Certified bond orders and spin densities of the anion of squaric acid in the Hubbard model

The neutral parent is C₄H₂O₄, with the SMILES O=C1C(O)=C(O)C1=O. Its eight heavy atoms, numbered in that order, have one π orbital each, and the eight bonds are 1–2–3–4, 5–6, 7–8, 2–7, 3–5 and 5–7. The Hamiltonian is H = −t Σ hᵢⱼ + Σ εᵢnᵢ + U Σ nᵢ↑nᵢ↓, where hᵢⱼ = Σσ (c†ᵢσ cⱼσ + h.c.) hops along a bond. Here t = 1 and U = 2, so energies are in units of t. The site energy εᵢ is −1 on oxygens 1 and 8, −3 on oxygens 4 and 6, and 0 elsewhere.

Consider the lowest state of this finite lattice model with 11 π electrons and total spin S = Sᶻ = 1/2, or the equal mixture if there are several. We bound its expectation values of 12 local operators X, such as h₁₂, Sᶻ₃, n₂↑n₂↓ and S₁·S₂. A bond's order is ⟨hᵢⱼ⟩/2.

Bounds are rounded outwards (lower ones down, upper ones up). Ratios and percentages come from the printed numbers.

The Hückel levels are −3.496, −3.251, −2.220, −1.466, −0.780, 0.466, 0.496 and 2.251, so 11 free electrons leave an open shell, with one in the orbital at 0.466. Atom by atom, the frontier orbital is (0.28, −0.40, −0.49, 0.14, 0.49, −0.14, 0.40, −0.28) at 0.466. A Lanczos vector of spin 1/2 over 1568 determinants shows that the lowest doublet has ⟨H⟩ ≤ −14.1236, against −13.8480 for the best determinant found, a correlation energy of 0.2756. So that doublet's ⟨X⟩ lies between the least and greatest values over all moments that obey its ceiling on ⟨H⟩, make ⟨A†B⟩ a positive semidefinite matrix, and have ⟨A†Z⟩ = 0 for Z = Σnᵢ − 11 and the total Sᶻ − 1/2 and S⁺. They are also invariant under the symmetry (1↔8, 2↔7, 3↔5, 4↔6). A and B run over 1, cᵢσ, nᵢ, nᵢ↑nᵢ↓, cᵢ↑cᵢ↓ and the spins Sᵢ and the families below, together with adjoints, spin-rotated images and i ↔ j.

level | added | moments | ⟨H⟩ ≥ | room under the ceiling | room/correlation energy | seconds for all X
1 | nᵢ↓cᵢ↑ on the 8 atoms | 296 | −14.5445 | 0.4209 | 153% | 3.1
2 | Sᶻᵢcⱼ↑ + S⁻ᵢcⱼ↓ on the 8 bonds | 612 | −14.2979 | 0.1743 | 63% | 11
3 | Sᶻᵢcₖ↑ + S⁻ᵢcₖ↓ on the 10 pairs i, k two bonds apart; nᵢcⱼ↑ on the 8 bonds | 1904 | −14.2095 | 0.0859 | 31% | 140
4 | stationarity conditions, ⟨[H, A†B]⟩ = 0, true of any eigenstate, for A and B of the form cᵢ↑ or nᵢ↓cᵢ↑ | 1978 | −14.2001 | 0.0765 | 28% | 130

Each end of each interval on ⟨X⟩ has its own verified certificate.

X | free electrons | level 1 | level 2 | level 3 | level 4 | symmetry-averaged trial state
h₁₂ | 1.139 | [0.74, 1.59] | [0.93, 1.48] | [1.026, 1.416] | [1.110, 1.322] | 1.260
h₂₃ | 1.295 | [0.20, 1.47] | [0.34, 1.37] | [0.423, 1.289] | [0.471, 1.205] | 1.133
h₂₇ | 0.403 | [−0.19, 1.49] | [0.06, 1.32] | [0.190, 1.214] | [0.357, 1.086] | 0.461
h₃₄ | 0.486 | [0.07, 1.01] | [0.23, 0.82] | [0.314, 0.729] | [0.462, 0.601] | 0.515
h₃₅ | 0.739 | [0.03, 1.78] | [0.30, 1.65] | [0.451, 1.554] | [0.589, 1.502] | 0.760
h₁₂ − h₂₇ | 0.736 | [−0.57, 1.54] | [−0.28, 1.26] | [−0.113, 1.116] | [0.088, 0.908] | 0.799
Sᶻ₃ | 0.121 | [−0.12, 0.33] | [−0.05, 0.27] | [0.000, 0.232] | [0.021, 0.196] | 0.135
Sᶻ₄ | 0.010 | [−0.075, 0.106] | [−0.041, 0.065] | [−0.024, 0.049] | [−0.005, 0.026] | 0.013
n₂↑n₂↓ | 0.189 | [0.03, 0.41] | [0.09, 0.34] | [0.122, 0.295] | [0.151, 0.256] | 0.193
n₄↑n₄↓ | 0.939 | [0.71, 1.00] | [0.812, 0.986] | [0.848, 0.973] | [0.898, 0.938] | 0.923
S₁·S₂ | −0.117 | [−0.53, 0.53] | [−0.33, −0.06] | [−0.282, −0.102] | [−0.247, −0.119] | −0.210
S₃·S₄ | −0.020 | [−0.34, 0.34] | [−0.082, 0.009] | [−0.053, 0.001] | [−0.043, −0.004] | −0.021

Level 4 proves that bond 1–2 has a higher order than 2–7 and that the interaction lowers ⟨S₁·S₂⟩. Subtracting level 4's intervals of h₁₂ and h₂₇ would give [0.024, 0.965], 1.15 times as wide as bounding the difference itself. Stationarity narrows the intervals by 15% for h₂₃ up to 68% for n₄↑n₄↓.

A worse trial state raises the ceiling. At level 3 the interval for h₂₇ then grows like this:

ceiling raised by | room | interval | width/√room
0 | 0.0859 | [0.190, 1.214] | 3.5
0.09 | 0.1759 | [0.011, 1.358] | 3.2
0.3 | 0.3859 | [−0.267, 1.550] | 2.9
1 | 1.0859 | [−0.812, 1.849] | 2.6

From the first row to the third, the width goes as the room to the power 0.38.